The third gap of the optical superlattice −2 cos 2x − 5 cos 4x − 2 cos 10x

An atom on the infinite line has H = −d²/dx² + V with V = −2 cos 2x − 5 cos 4x − 2 cos 10x, of period π, in recoil units. Bound the gap between bands 3 and 4.

Bounds are rounded outwards (lower ones down, upper ones up). Percentages, and bounds on the gap for this V, come from the printed numbers.

V is even, so by Floquet theory gap n lies between the levels aₙ and bₙ that grow out of cos nx and sin nx. Here they are a₃ and b₃, of antiperiod π. Adding the amplitudes gives V ≥ v = −9.

a₃ is the second level among cos x, cos 3x, cos 5x, …, where
V cos x = −cos x − 3.5 cos 3x − 2.5 cos 5x − cos 9x − cos 11x
V cos 3x = −3.5 cos x − cos 5x − 3.5 cos 7x − cos 13x
V cos 5x = −2.5 cos x − cos 3x − cos 5x − cos 7x − 2.5 cos 9x − cos 15x
V cos 7x = −3.5 cos 3x − cos 5x − cos 9x − 2.5 cos 11x − cos 17x
Twice the mean of f(H − E)g, for f and g up to cos 7x, is the matrix

  [−E, −3.5, −2.5, 0]
  [−3.5, 9 − E, −1, −3.5]
  [−2.5, −1, 24 − E, −1]
  [0, −3.5, −1, 49 − E]

At E = 9.919 its pivots in Gaussian elimination (exact in sign) are −9.92, 0.316, 14.7 and −0.0467. As two are negative, min–max gives a₃ < 9.919. On the omitted waves H − E ≥ q² + v − E, where q ≥ 9 is the wave number. So the Schur complement is at least the matrix minus Σ uuᵀ/(q² + v − E), with u each wave's column of couplings. For the lower bound take E = 9.911:

omitted | u | denominator
cos 9x | (−1, 0, −2.5, −1) | 81 − 9 − 9.911 = 62.089
cos 11x | (−1, 0, 0, −2.5) | 121 − 9 − 9.911 = 102.089
cos 13x | (0, −1, 0, 0) | 169 − 9 − 9.911 = 150.089
cos 15x | (0, 0, −1, 0) | 225 − 9 − 9.911 = 206.089
cos 17x | (0, 0, 0, −1) | 289 − 9 − 9.911 = 270.089

The entries that change are
(1, 1): −9.911 − 1/62.089 − 1/102.089 ≈ −9.93690
(1, 3): −2.5 − 2.5/62.089 ≈ −2.54026
(1, 4): 0 − 1/62.089 − 2.5/102.089 ≈ −0.04059
(2, 2): −0.911 − 1/150.089 ≈ −0.91766
(3, 3): 14.089 − 6.25/62.089 − 1/206.089 ≈ 13.98349
(3, 4): −1 − 2.5/62.089 ≈ −1.04026
(4, 4): 39.089 − 1/62.089 − 6.25/102.089 − 1/270.089 ≈ 39.00797

The pivots become −9.94, 0.315, 14.6 and 0.121. As only one is negative, a₃ ≥ 9.911.

b₃ is the second level among sin x, sin 3x, sin 5x, …, where
V sin x = sin x + 1.5 sin 3x − 2.5 sin 5x + sin 9x − sin 11x
V sin 3x = 1.5 sin x − sin 5x − 1.5 sin 7x − sin 13x
V sin 5x = −2.5 sin x − sin 3x + sin 5x − sin 7x − 2.5 sin 9x − sin 15x
V sin 7x = −1.5 sin 3x − sin 5x − sin 9x − 2.5 sin 11x − sin 17x
Up to sin 7x the matrix is

  [2 − E, 1.5, −2.5, 0]
  [1.5, 9 − E, −1, −1.5]
  [−2.5, −1, 26 − E, −1]
  [0, −1.5, −1, 49 − E]

At E = 9.122 its pivots are −7.12, 0.194, 5.74 and −0.309. As two are negative, b₃ < 9.122. For the lower bound take E = 9.114:

omitted | u | denominator
sin 9x | (1, 0, −2.5, −1) | 81 − 9 − 9.114 = 62.886
sin 11x | (−1, 0, 0, −2.5) | 121 − 9 − 9.114 = 102.886
sin 13x | (0, −1, 0, 0) | 169 − 9 − 9.114 = 150.886
sin 15x | (0, 0, −1, 0) | 225 − 9 − 9.114 = 206.886
sin 17x | (0, 0, 0, −1) | 289 − 9 − 9.114 = 270.886

The entries that change are
(1, 1): −7.114 − 1/62.886 − 1/102.886 ≈ −7.139621
(1, 3): −2.5 + 2.5/62.886 ≈ −2.460246
(1, 4): 0 + 1/62.886 − 2.5/102.886 ≈ −0.008397
(2, 2): −0.114 − 1/150.886 ≈ −0.120628
(3, 3): 16.886 − 6.25/62.886 − 1/206.886 ≈ 16.781780
(3, 4): −1 − 2.5/62.886 ≈ −1.039754
(4, 4): 39.886 − 1/62.886 − 6.25/102.886 − 1/270.886 ≈ 39.805660

The pivots become −7.14, 0.195, 5.80 and 0.194. As only one is negative, b₃ ≥ 9.114.

So 0.789 ≤ a₃ − b₃ ≤ 0.805. With other numbers of waves in each sector:

waves | b₃ | a₃ | uncertainty/gap | time
2 | [8.94, 9.31] | [9.82, 10.21] | 95% | 2 ms
3 | [9.097, 9.183] | [9.82, 10.20] | 58% | 7 ms
4 | [9.1142, 9.1216] | [9.9118, 9.9187] | 1.8% | 7 ms
5 | [9.1142, 9.1215] | [9.9120, 9.9181] | 1.7% | 3 ms
6 | [9.1142, 9.1208] | [9.9120, 9.9179] | 1.6% | 7 ms
7 | [9.114638, 9.114697] | [9.912383, 9.912421] | 0.012% | 7 ms
8 | [9.114639, 9.114652] | [9.912383, 9.912420] | 0.0063% | 6 ms
9 | [9.11464021, 9.11464034] | [9.91238424, 9.91238433] | 2.8×10⁻⁵% | 15 ms

The gap therefore lies in [0.79774390, 0.79774412].

Perturbatively, a₃ − b₃ is about twice the amplitude for scattering from wave number −3 to 3. Keeping only forward steps:
−3 → −1 → 1 → 3: (−1)×(−1)×(−1)/(8×8) ≈ −0.0156
−3 → −1 → 3: (−1)×(−2.5)/8 ≈ 0.313
−3 → 1 → 3: (−2.5)×(−1)/8 ≈ 0.313
Twice their sum is about 1.22, which is 1.53 times the true value.

Changing one amplitude:

amplitude of cos 10x | a₃ − b₃
2 | [1.29, 1.30]
0 | [1.04, 1.05]
−1 | [0.920, 0.921]
−2 | [0.797, 0.798]
−4 | [0.556, 0.557]
−6 | [0.321, 0.322]